Free energy of a spin-3/2 Heisenberg cluster of five sites

Quantum spins a, b, c, d, e of size 3/2 have H = ΣJ S·S′ = a·d + a·e + b·d + b·e + c·d + c·e − d·e. With ħ and Boltzmann's constant 1, bound F = −T ln Z at T = 2.

Bounds are rounded outwards (lower ones down, upper ones up), and the gaps between them come from the printed numbers.

There are 4⁵ = 1024 states. With X = S(S + 1) = 15/4, the means mₙ of Hⁿ over them are m₁ = 0, m₂ = ΣJ²XX′/3 = (6×(15/4)² + (15/4)²)/3 = 525/16 and, with three triangles, ade, bde and cde, m₃ = (2/3)ΣΠ(JX) − ΣJ³XX′/6 = (2/3)(−3×3375/64) − (1125/16)/6 = −1875/16. Exact integer traces give the next ones as 869385/256, −3796125/128, 2450863605/4096.

Adding angular momenta, d·(a + b + c) ≥ −33/4, e·(a + b + c) ≥ −33/4 and −d·e ≥ −9/4, so H ≥ −75/4. Likewise d·(a + b + c) ≤ 27/4, e·(a + b + c) ≤ 27/4 and −d·e ≤ 15/4, so H ≤ 69/4.

Z/1024 is the mean over the spectrum of φ(x) = exp(−(1/2)x), whose derivatives alternate in sign. A Gauss, Radau or Lobatto rule replaces the spectrum by a few weighted nodes with the same first K moments. It fixes none, one or both of those two ends as nodes, and the others are the roots of an orthogonal polynomial. By Hermite's remainder it overestimates Z if it has a node at −75/4, and otherwise underestimates it.
K = 2: Radau gives (7/82) φ(−75/4) + (75/82) φ(7/4) ≈ 1006.5 + 0.4, so F ≥ −27.693.
   Radau gives 0.9007 φ(−175/92) + (175/1762) φ(69/4) ≈ 2.331 + 2×10⁻⁵, so F ≤ −15.555.
K = 3: Lobatto gives 0.05392 φ(−75/4) + 0.8997 φ(29/124) + (235/5064) φ(69/4) ≈ 635.7 + 0.8 + 8×10⁻⁶, so F ≥ −26.775.
   Gauss, from the roots of 112x² + 400x − 3675, gives 0.3512 φ(−7.786) + 0.6488 φ(4.214) ≈ 17.23 + 0.08, so F ≤ −19.565.
K = 4: Radau, from the roots of 3760x² − 2792x − 94989, gives 0.02219 φ(−75/4) + 0.4836 φ(−4.669) + 0.4942 φ(5.411) ≈ 261.6 + 5.0 + 0.03, so F ≥ −25.035.
   Radau, from the roots of 121840x² + 808216x − 3288225, gives 0.2486 φ(−9.480) + 0.7363 φ(2.847) + 0.01513 φ(69/4) ≈ 28.45 + 0.18 + 3×10⁻⁶, so F ≤ −20.571.
K = 5: Lobatto, from the roots of x² + 2.0427x − 25.914, gives 0.016352 φ(−75/4) + 0.3746 φ(−6.213) + 0.6019 φ(4.171) + 0.007167 φ(69/4) ≈ 192.79 + 8.37 + 0.07 + 1×10⁻⁶, so F ≥ −24.472.
   Gauss, from the roots of x³ + 7.1985x² − 77.789x − 119.01, gives 0.107196 φ(−12.6165) + 0.5766 φ(−1.386) + 0.3162 φ(6.804) ≈ 58.86 + 1.15 + 0.01, so F ≤ −22.052.
K = 6: Radau, from the roots of x³ + 0.64551x² − 72.923x + 46.535, gives 0.0099923 φ(−75/4) + 0.1960 φ(−9.161) + 0.5905 φ(0.6455) + 0.2035 φ(7.870) ≈ 117.81 + 19.12 + 0.43 + 0.004, so F ≥ −23.709.
   Radau, from the roots of x³ + 11.17443x² − 51.41536x − 226.3161, gives 0.0753389 φ(−13.7197) + 0.4835 φ(−2.984) + 0.4380 φ(5.529) + 0.003153 φ(69/4) ≈ 71.81 + 2.15 + 0.03 + 6×10⁻⁷, so F ≤ −22.470.

Twenty traces took 0.4 s. Gaps are relative to −T ln 1024 − F, which is 9.35 at the last row's midpoint, and some odd K are skipped.
K | F ≥ | F ≤ | gap
6 | −23.709 | −22.470 | 13%
7 | −23.504 | −22.953 | 5.9%
8 | −23.290 | −23.063 | 2.4%
9 | −23.252 | −23.171 | 0.87%
10 | −23.220 | −23.191 | 0.31%
12 | −23.2116 | −23.2091 | 0.027%
14 | −23.21103 | −23.21089 | 0.0015%
16 | −23.2110042 | −23.2109986 | 6.0×10⁻⁵%
For the lower bound at K = 6, the bond-by-bond floor −99/4 gives −25.605.

The susceptibility has χT = tr M²e^(−H/T)/Z, with M = ΣSᶻ. The same rules bound that trace, on the spectrum weighted by M², and it is divided by the opposite bound on Z. The mean of M² over all states is ΣX/3 = 25/4, that of M²H is (2/9)ΣJXX′ = 125/8, and higher powers of H give 13925/64, 103175/128, 18176225/1024, 78847625/2048. With K = 12:
T | F ≥ | F ≤ | χT ≥ | χT ≤
8 | −57.798 | −57.797 | 4.413 | 4.414
4 | −32.751 | −32.750 | 3.011 | 3.012
2 | −23.212 | −23.209 | 1.835 | 1.843
1 | −20.35 | −20.25 | 1.21 | 1.56
1/2 | −19.49 | −19.16 | 0.42 | 2.64